Li₃Be¹²⁺ as a zigzag: a lower bound from the local energy of a combination of Slater functions

An electron moves around these fixed nuclei, with positions (x, y, z) in bohr:
  1: charge 4 at (0.335, 0.115, 0)
  2: charge 3 at (0.065, −0.13, 0)
  3: charge 3 at (−0.295, 0.05, 0)
  4: charge 3 at (−0.565, −0.195, 0)
E is the ground-state energy. In atomic units, without the constant repulsion between the nuclei, H = −∇²/2 + V, where V is the sum over the nuclei of −(charge)/(distance from the nucleus). Write Δ for ∇².
A variational calculation with many Gaussians gives E ≈ −27.55 (computed). The task is to prove a lower bound without a basis set.

Terms that are alike share a coefficient, and are written as sums:
  Σ is over all the nuclei
  Σ_A is over nucleus 1
  Σ_B is over nucleus 2
  Σ_C is over nucleus 3
  Σ_K is over the pair (1, 2), 0.36 apart
  Σ_L is over the pair (3, 4), 0.36 apart
  Σ_M is over the pair (2, 3), 0.40 apart
Inside a sum, a is the electron's distance from the first nucleus and b from the second. So |∇a| = 1 and Δa = 2/a, and c = ∇a·∇b is the cosine of the angle between the directions to the two nuclei. Also r² = x² + y² + z².

For a positive function P, which may have cusps but no kink across a surface, the local energy of φ = P is
  W = Hφ/φ = V − ΔP/(2P).
For any state ψ, integration by parts gives ⟨ψ|H − W|ψ⟩ = ∫|∇ψ − ψ∇φ/φ|²/2 ≥ 0, so E ≥ inf W (Barta's inequality). If P is a linear combination of fixed functions, W ≥ a given bound is one linear constraint on the coefficients for each point, so the best bound comes from linear programs, and needs no integrals. Only a few constraints are active. Adding a multiple of f to P changes W at the rate ((V − W)f − Δf/2)/P. The sum of these rates, weighted by the active constraints' Lagrange multipliers, is the rate at which the best bound starts to change, so it gives the coefficient's sign. The exception is an f that outgrows P far away, as a negative coefficient would then make P negative. Limits are for ε → 0⁺. Where W diverges, the constraint is that its leading coefficient is not negative, and the rates are those of that coefficient. The rates use the printed coefficients. Multipliers and optimized values are only computed. The multipliers add up to 1, apart from those where W diverges, and negligible ones are left out. “Proved” means that P > 0 and W ≥ the bound were verified for all configurations by interval arithmetic on boxes, with 1/r as a coordinate far away, and with each pole bounded through its coefficient. Proved bounds are rounded down, and the gaps and their percentages come from the bounds and E as printed.

Far away, W tends to −k²/2 if P falls off as exp(−kr), so the bound can only approach E if k ≤ √(−2E) ≈ 7.42. Start with equal orbitals on all the nuclei, P = Σ(exp(−7.1a)). At a nucleus, W has a pole with coefficient 7.1/P minus the charge. For one nucleus of each kind:
  nucleus 1: P ≈ 1.087, coefficient 2.532
  nucleus 2: P ≈ 1.144, coefficient 3.206
  nucleus 3: P ≈ 1.144, coefficient 3.206
  nucleus 4: P ≈ 1.087, coefficient 3.532
No pole is negative, and E ≥ −39.1 is proved, which leaves a gap of 12 to the computed E. W is lowest at (0.02, 0.13, 0), 0.26 from nucleus 2, which is constraint (1).

Each new term comes from a scan of simple ones, with exponents and constants sized from the variational calculation. Every candidate in turn is added, with all the coefficients roughly optimized, and is set aside if that fails or makes them very large. One of the rest is picked by how close its bound comes to the computed E, with a penalty for a long formula. The other candidates shown are sampled afterwards, favouring those that gain, but leaving out any that beat it or nearly tie. Pairs of the candidates shown are tried too, though some may be skipped. A pair is kept only if it looks clearly better than those tried that include the term picked and have no tiny coefficient. The search also tries dropping a term that it added earlier. These tries are reported only when they are adopted.

Round 1. About 140 candidates are tried for a term βf, including these:
  f = Σ_A(a² exp(−7.1a)), Δf = Σ_A((6 − 42.6a + 50.41a²) exp(−7.1a)). It outgrows P far away, so β ≥ 0.
  f = Σ_A(a exp(−7.1a)), Δf = Σ_A((2/a − 28.4 + 50.41a) exp(−7.1a)). It outgrows P far away, so β ≥ 0.
  f = Σ_K((a − b) exp(−7.1a)), Δf = Σ_K((2/a − 14.2(a − b)/a − 2/b + 14.2(c − 1) + 50.41(a − b)) exp(−7.1a)).
  f = Σ_B(a² exp(−10a)), Δf = Σ_B((6 − 60a + 100a²) exp(−10a)).
  f = Σ_L((b² − a²) exp(−10b)), Δf = Σ_L((20a²/b − 60b − 100a² + 40ac + 100b²) exp(−10b)).
With all the coefficients optimized again:
  f | rate at (1) | best β | bound
  Σ_A(a² exp(−7.1a)) | 0.39 | 5.1 | −37.6
  Σ_A(a exp(−7.1a)) | 1.0 | 2.8 | −38.0
  Σ_K((a − b) exp(−7.1a)) | 1.8 | 1.1 | −37.7
  Σ_B(a² exp(−10a)) | 0.30 | 28 | −35.0
  Σ_L((b² − a²) exp(−10b)) | −0.015 | no gain (meaning under about 1% of what is left to gain)
Keep Σ_B(a² exp(−10a)), so that P = Σ(exp(−7.1a)) + β Σ_B(a² exp(−10a)).
With β = 28, E ≥ −35.1 is proved, which leaves a gap of 7.6.
At the optimum, the active constraints are:
  (1) (−0.32, −0.17, 0), 0.22 from nucleus 3: multiplier 0.95
  (2) (0.09, −0.04, 0), 0.093 from nucleus 2: multiplier 0.05

Round 2. About 140 candidates are tried for a term γf, including these:
  f = Σ_L((a − b)² exp(−3.55a − 3.55b)), Δf = Σ_L((4(a − b)/a − 7.1(a − b)²/a − 4(a − b)/b − 7.1(a − b)²/b + 4(1 − c) + 25.205(1 + c)(a − b)²) exp(−3.55a − 3.55b)).
  f = Σ_K(exp(−5.68a − 1.42b)), Δf = Σ_K((−11.36/a − 2.84/b + 2.0164(17 + 8c)) exp(−5.68a − 1.42b)).
  f = Σ_L(exp(−7.1a − 3.55b)), Δf = Σ_L((−14.2/a − 7.1/b + 12.6025(5 + 4c)) exp(−7.1a − 3.55b)).
  f = z² exp(−7.1√(0.1 + r²))/(0.1 + r²), Δf = (2/(0.1 + r²) − 49.7z²/((0.1 + r²)√(0.1 + r²)) − 14z²/(0.1 + r²)² + 50.41r²z²/(0.1 + r²)² + 35.5r²z²/((0.1 + r²)²√(0.1 + r²)) + 8r²z²/(0.1 + r²)³) exp(−7.1√(0.1 + r²)).
  f = Σ_M(b exp(−7.1a)), Δf = Σ_M((2/b − 14.2b/a + 50.41b − 14.2c) exp(−7.1a)). It outgrows P far away, so γ ≥ 0.
With all the coefficients optimized again:
  f | rates at (1), (2) | weighted sum | best γ | bound
  Σ_L((a − b)² exp(−3.55a − 3.55b)) | −0.84, −0.060 | −0.80 | −4.2 | −34.0
  Σ_K(exp(−5.68a − 1.42b)) | −0.32, 0.14 | −0.30 | no gain
  Σ_L(exp(−7.1a − 3.55b)) | 2.6, −0.37 | 2.5 | 0.64 | −34.4
  z² exp(−7.1√(0.1 + r²))/(0.1 + r²) | −0.26, −1.1 | −0.30 | −1.1 | −34.7
  Σ_M(b exp(−7.1a)) | −0.64, 5.6 | −0.33 | no gain
Keep Σ_L((a − b)² exp(−3.55a − 3.55b)), so that P = Σ(exp(−7.1a)) + β Σ_B(a² exp(−10a)) + γ Σ_L((a − b)² exp(−3.55a − 3.55b)).
With γ = −4 and β = 25, E ≥ −34.1 is proved, which leaves a gap of 6.6.
At the optimum, the active constraints are:
  (1) (−0.03, 0.25, 0), 0.33 from nucleus 3: multiplier 0.64
  (2) (0.118, −0.026, 0), 0.12 from nucleus 2: multiplier 0.36

Round 3. About 140 candidates are tried for a term δf, including these:
  f = exp(−7.1√(0.1 + r²)), Δf = (50.41r²/(0.1 + r²) + 7.1r²/((0.1 + r²)√(0.1 + r²)) − 21.3/√(0.1 + r²)) exp(−7.1√(0.1 + r²)).
  f = Σ_C(a exp(−20a)), Δf = Σ_C((2/a − 80 + 400a) exp(−20a)).
  f = Σ_M(exp(−5.68a − 1.42b)), Δf = Σ_M((−11.36/a − 2.84/b + 2.0164(17 + 8c)) exp(−5.68a − 1.42b)).
  f = x² exp(−7.1√(0.3 + r²))/(0.3 + r²), Δf = (2/(0.3 + r²) − 49.7x²/((0.3 + r²)√(0.3 + r²)) − 14x²/(0.3 + r²)² + 50.41r²x²/(0.3 + r²)² + 35.5r²x²/((0.3 + r²)²√(0.3 + r²)) + 8r²x²/(0.3 + r²)³) exp(−7.1√(0.3 + r²)).
  f = Σ_K((a + b)² exp(−3.55a − 3.55b)), Δf = Σ_K((4(a + b)/a − 7.1(a + b)²/a + 4(a + b)/b − 7.1(a + b)²/b + 4(1 + c) − 28.4(1 + c)(a + b) + 25.205(1 + c)(a + b)²) exp(−3.55a − 3.55b)). It outgrows P far away, so δ ≥ 0.
  f = Σ_L(exp(−7.1a − 3.55b)).
  f = Σ_K(exp(−1.42a − 5.68b)), Δf = Σ_K((−2.84/a − 11.36/b + 2.0164(17 + 8c)) exp(−1.42a − 5.68b)).
With all the coefficients optimized again:
  f | rates at (1), (2) | weighted sum | best δ | bound
  exp(−7.1√(0.1 + r²)) | 3.1, 1.0 | 2.3 | 2.0 | −33.1
  Σ_C(a exp(−20a)) | −0.13, −0.016 | −0.089 | −2.3 | −33.9
  Σ_M(exp(−5.68a − 1.42b)) | 0.29, 5.3 | 2.1 | 0.51 | −33.5
  x² exp(−7.1√(0.3 + r²))/(0.3 + r²) | −0.13, −0.030 | −0.094 | −3.4 | −33.9
  Σ_K((a + b)² exp(−3.55a − 3.55b)) | 1.5, −1.9 | 0.28 | no gain
  Σ_L(exp(−7.1a − 3.55b)) | −0.76, −0.28 | −0.59 | −0.74 | −33.7
  Σ_K(exp(−1.42a − 5.68b)) | −0.17, 12 | 4.2 | 0.69 | −33.3
Keep exp(−7.1√(0.1 + r²)), so that P = Σ(exp(−7.1a)) + β Σ_B(a² exp(−10a)) + γ Σ_L((a − b)² exp(−3.55a − 3.55b)) + δ exp(−7.1√(0.1 + r²)).
With δ = 2, γ = −8 and β = 25, E ≥ −33.1 is proved, which leaves a gap of 5.6.
At the optimum, the active constraints are:
  (1) (0.216, 0.019, 0), 0.15 from nucleus 1: multiplier 0.83
  (2) (0.13, −0.06, 0), 0.096 from nucleus 2: multiplier 0.11
  (3) (−0.195, −0.024, 0.001), 0.12 from nucleus 3: multiplier 0.06

Round 4. So far k = 7.1. Try other values in P = Σ(exp(−ka)) + β Σ_B(a² exp(−10a)) + γ Σ_L((a − b)² exp(−0.5ka − 0.5kb)) + δ exp(−k√(0.1 + r²)), optimizing the coefficients for each:
  k = 5.3: −34.53
  k = 5.9: −33.78
  k = 6.4: −33.36
  k = 6.9: −33.11
  k = 7.1: −33.06
  k = 7.4: −33.13
So k stays at 7.1.

Round 5. About 130 candidates are tried for a term ηf, including these:
  f = y exp(−10√(0.3 + r²)), Δf = (100r²y/(0.3 + r²) + 10r²y/((0.3 + r²)√(0.3 + r²)) − 50y/√(0.3 + r²)) exp(−10√(0.3 + r²)).
  f = Σ_L(b² exp(−7.1a)), Δf = Σ_L((6 − 14.2b²/a + 50.41b² − 28.4bc) exp(−7.1a)). It outgrows P far away, so η ≥ 0.
  f = Σ_B(exp(−7.1a)/(0.3 + a)), Δf = Σ_B((−14.2/(a(0.3 + a)) + 50.41/(0.3 + a) − 2/(a(0.3 + a)²) + 14.2/(0.3 + a)² + 2/(0.3 + a)³) exp(−7.1a)).
  f = Σ_L(exp(−3.55a − 7.1b)), Δf = Σ_L((−7.1/a − 14.2/b + 12.6025(5 + 4c)) exp(−3.55a − 7.1b)).
  f = x² exp(−7.1√(0.1 + r²))/(0.1 + r²), Δf = (2/(0.1 + r²) − 49.7x²/((0.1 + r²)√(0.1 + r²)) − 14x²/(0.1 + r²)² + 50.41r²x²/(0.1 + r²)² + 35.5r²x²/((0.1 + r²)²√(0.1 + r²)) + 8r²x²/(0.1 + r²)³) exp(−7.1√(0.1 + r²)).
With all the coefficients optimized again:
  f | rates at (1), (2), (3) | weighted sum | best η | bound
  y exp(−10√(0.3 + r²)) | 0.0011, −0.0035, −0.0018 | 0.00042 | no gain
  Σ_L(b² exp(−7.1a)) | −0.33, −0.49, 1.2 | −0.26 | no gain
  Σ_B(exp(−7.1a)/(0.3 + a)) | −8.7, 36, −7.6 | −3.7 | −0.092 | −32.9
  Σ_L(exp(−3.55a − 7.1b)) | −0.034, −0.087, −0.64 | −0.076 | −0.92 | −33.0
  x² exp(−7.1√(0.1 + r²))/(0.1 + r²) | 1.0, 0.34, 1.1 | 0.93 | 4.5 | −31.0
Keep x² exp(−7.1√(0.1 + r²))/(0.1 + r²), so that P = Σ(exp(−7.1a)) + β Σ_B(a² exp(−10a)) + γ Σ_L((a − b)² exp(−3.55a − 3.55b)) + δ exp(−7.1√(0.1 + r²)) + ηx² exp(−7.1√(0.1 + r²))/(0.1 + r²).
With η = 5, δ = 5, γ = −9 and β = 10, E ≥ −31.1 is proved, which leaves a gap of 3.6.

Round 6. About 130 candidates are tried for a term ζf, including these:
  f = Σ_M(ab exp(−3.55a − 3.55b)), Δf = Σ_M((2a/b + 2b/a − 7.1a(2 + c) − 7.1b(2 + c) + 2c + 25.205ab(1 + c)) exp(−3.55a − 3.55b)). It outgrows P far away, so ζ ≥ 0.
  f = Σ_C(exp(−7.1a)), Δf = Σ_C((50.41 − 14.2/a) exp(−7.1a)).
  f = Σ_M(exp(−7.1b)/(1 + a)), Δf = Σ_M((−14.2/(b(1 + a)) + 50.41/(1 + a) − 2/(a(1 + a)²) + 14.2c/(1 + a)² + 2/(1 + a)³) exp(−7.1b)).
  f = Σ_M(ab exp(−5a − 5b)), Δf = Σ_M((2a/b + 2b/a − 10a(2 + c) − 10b(2 + c) + 2c + 50ab(1 + c)) exp(−5a − 5b)).
With all the coefficients optimized again:
  f | best ζ | bound
  Σ_M(ab exp(−3.55a − 3.55b)) | 3.9 | −30.4
  Σ_C(exp(−7.1a)) | no gain
  Σ_M(exp(−7.1b)/(1 + a)) | no gain
  Σ_M(ab exp(−5a − 5b)) | 17 | −30.8
Keep Σ_M(ab exp(−3.55a − 3.55b)), so that P = Σ(exp(−7.1a)) + β Σ_B(a² exp(−10a)) + γ Σ_L((a − b)² exp(−3.55a − 3.55b)) + δ exp(−7.1√(0.1 + r²)) + ηx² exp(−7.1√(0.1 + r²))/(0.1 + r²) + ζ Σ_M(ab exp(−3.55a − 3.55b)).
With ζ = 4, η = 6, δ = 4.7, γ = −7 and β = 1, E ≥ −30.5 is proved, which leaves a gap of 3.0.

Round 7. The term Σ_B(a² exp(−10a)) now adds little, as the others alone can reach −30.53.
Drop it, so that P = Σ(exp(−7.1a)) + γ Σ_L((a − b)² exp(−3.55a − 3.55b)) + δ exp(−7.1√(0.1 + r²)) + ηx² exp(−7.1√(0.1 + r²))/(0.1 + r²) + ζ Σ_M(ab exp(−3.55a − 3.55b)).
With ζ = 4, η = 6, δ = 4.9 and γ = −7, E ≥ −30.6 is proved, which leaves a gap of 3.1.

Round 8. About 130 candidates are tried for a term βf, including these:
  f = z² exp(−10√(0.1 + r²)), Δf = (2 + 100r²z²/(0.1 + r²) + 10r²z²/((0.1 + r²)√(0.1 + r²)) − 70z²/√(0.1 + r²)) exp(−10√(0.1 + r²)).
  f = Σ_K((a + b) exp(−3.55a − 3.55b)), Δf = Σ_K((2/a − 7.1(a + b)/a + 2/b − 7.1(a + b)/b − 14.2(1 + c) + 25.205(1 + c)(a + b)) exp(−3.55a − 3.55b)).
  f = x² exp(−7.1√(0.3 + r²))/(0.3 + r²).
  f = Σ_L(exp(−3.55a − 7.1b)).
  f = Σ_M((a² − b²) exp(−10a)), Δf = Σ_M((−60a + 20b²/a + 100a² − 100b² + 40bc) exp(−10a)).
  f = Σ_M((a − b) exp(−7.1a)), Δf = Σ_M((2/a − 14.2(a − b)/a − 2/b + 14.2(c − 1) + 50.41(a − b)) exp(−7.1a)).
  f = Σ_A(a exp(−7.1a)).
With all the coefficients optimized again:
  f | best β | bound
  z² exp(−10√(0.1 + r²)) | no gain
  Σ_K((a + b) exp(−3.55a − 3.55b)) | −1.0 | −30.24
  x² exp(−7.1√(0.3 + r²))/(0.3 + r²) | −12 | −30.31
  Σ_L(exp(−3.55a − 7.1b)) | −0.73 | −30.40
  Σ_M((a² − b²) exp(−10a)) | 1.0 | −30.13
  Σ_M((a − b) exp(−7.1a)) | 0.59 | −30.01
  Σ_A(a exp(−7.1a)) | −0.52 | −30.46
Keep Σ_M((a − b) exp(−7.1a)), so that P = Σ(exp(−7.1a)) + γ Σ_L((a − b)² exp(−3.55a − 3.55b)) + δ exp(−7.1√(0.1 + r²)) + ηx² exp(−7.1√(0.1 + r²))/(0.1 + r²) + ζ Σ_M(ab exp(−3.55a − 3.55b)) + β Σ_M((a − b) exp(−7.1a)).
With β = 0.6, ζ = 4, η = 5.6, δ = 4.8 and γ = −7, E ≥ −30.1 is proved, which leaves a gap of 2.6.

In all, P = Σ(exp(−7.1a)) − 7 Σ_L((a − b)² exp(−3.55a − 3.55b)) + 4.8 exp(−7.1√(0.1 + r²)) + 5.6x² exp(−7.1√(0.1 + r²))/(0.1 + r²) + 4 Σ_M(ab exp(−3.55a − 3.55b)) + 0.6 Σ_M((a − b) exp(−7.1a))
gives E ≥ −30.1. The gap is 9.3% of the binding energy, −E.